Anharmonic zero-point energy of HSrF

In dimensionless normal coordinates q ∈ ℝ³, without rotational and Coriolis terms, model HSrF by H = Σωᵢ(pᵢ² + qᵢ²)/2 + V₃ + V₄ + 2Σqᵢ⁶, with pᵢ = −i∂ᵢ. In cm⁻¹, ω₁ = 1191 (Sr–H stretch), ω₂ = 483 (Sr–F stretch) and ω₃ = 236 (bend), and

V₃ = −102q₁³ − 26q₁q₂q₃ + 179q₁q₃² − 23q₂³ − 14q₃³,
V₄ = 11q₁⁴ − 1.4q₁²q₂² − 63q₁²q₃² + 1.6q₂⁴ − 0.55q₂²q₃² + 14q₃⁴.

These are the leading terms, rounded, of a fit to B3LYP/def2-TZVPP gradients, and the sextic wall is added by hand. Bound the lowest eigenvalue E. All claims are about this model, not about experiment.

Bounds, including any figure marked "at least", are rounded outwards (lower ones down, upper ones up), and the threshold for t is rounded up. Widths and percentages come from the printed numbers.

The wall is needed. Without it, the potential along q = t(−1, 0, 1) is 713.5t² − 91t³ − 38t⁴, negative beyond t = 3.30, so a wave packet moved out there has arbitrarily low energy.

The harmonic ground state has energy 955, plus ¾(11 + 1.6 + 14) + ¼(−1.4 − 63 − 0.55) = 3.7125 from V₄ and 11.25 from the wall. So E ≤ 969.9625. At second order, V₃'s mean slopes lower this by 63.5²/2382 + 34.5²/966 + 21²/472 = 3.859, and its three-quantum states by 7.526 (4.817 from q₁q₃²). The result, 958.578, is no bound.

For polynomials Wᵢ(q), ‖(∂ᵢ + Wᵢ)ψ‖² ≥ 0 says that pᵢ² ≥ ∂ᵢWᵢ − Wᵢ². So E ≥ L if the potential plus Σωᵢ(∂ᵢWᵢ − Wᵢ²)/2 − L is a sum of squares. A semidefinite program finds W and a Gram matrix of size 20, which are then made exact and checked. The slack is the distance from L to the best upper bound, 958.35, relative to the 11.6 by which the harmonic state lies above that.

terms in Wᵢ | coefficients | L | slack | time
linear | 12 | 723.8 | 2020% | 90 ms
linear, and qᵢ², qᵢ³ | 18 | 790.7 | 1450% | 80 ms
any quadratic (without qᵢ³) | 30 | 896.5 | 533% | 100 ms
cubic in qᵢ and one other mode | 48 | 948.9 | 81% | 100 ms
any cubic | 60 | 953.9 | 38% | 200 ms

Ritz's method gives E ≤ 965.13 with up to 2 quanta (10 states), 958.66 with up to 4 quanta (35 states), 958.44 with up to 6 quanta (84 states) and 958.35 with up to 14 quanta (680 states).

The last certificate's largest terms are

W₁ ≈ 0.999q₁ + 0.103q₃² − 0.083q₁² − 0.061 − 0.034q₁q₃²
W₂ ≈ 1.01q₂ − 0.045 − 0.045q₂² + 0.014q₂³ − 0.013q₁q₃
W₃ ≈ 1.002q₃ + 0.234q₁q₃ − 0.078q₁²q₃ − 0.061 + 0.053q₃³

To first order, 179q₁q₃² calls for 2·179/1663 = 0.22 as the coefficient of q₁q₃ in W₃; the optimum has 0.23. The dual program is a relaxation: it minimizes the energy over moments of q that obey just these inequalities. The next table gives the fall in L when one Wᵢ alone is kept linear, and uncertified moments for linear W / cubic W / the best Ritz state.

mode | loss | ⟨q⟩ | ⟨q²⟩ | ⟨q⁴⟩
1 (1191) | 110 | −0.129 / 0.050 / 0.048 | 0.677 / 0.518 / 0.511 | 3.01 / 0.79 / 0.78
2 (483) | 10 | 0.027 / 0.065 / 0.061 | 0.533 / 0.494 / 0.486 | 1.00 / 0.73 / 0.70
3 (236) | 7.1 | 0.087 / 0.080 / 0.075 | 1.121 / 0.499 / 0.488 | 8.65 / 0.77 / 0.70

Of the first row's slack, the second row (one-mode terms) removes 29%, and the fourth (those and pairs of modes) 96%. For this model of HSrF, 953.9 ≤ E ≤ 958.35, a width of 0.46% of E. The harmonic value 955 is not excluded, and the second-order one is too high by at least 0.22. With the wall raised from 2, the same methods give [966.7, 976.6] (width 9.9) at 6 and [1001, 1022] (width 21) at 20.

Gaps and ratios use the printed bounds unless stated. Intermediate decimals and uncertified values are each rounded from full precision, but the second-order result uses the printed terms. The final lower bound is the row 'any cubic', and needs its whole certificate, not just the terms printed.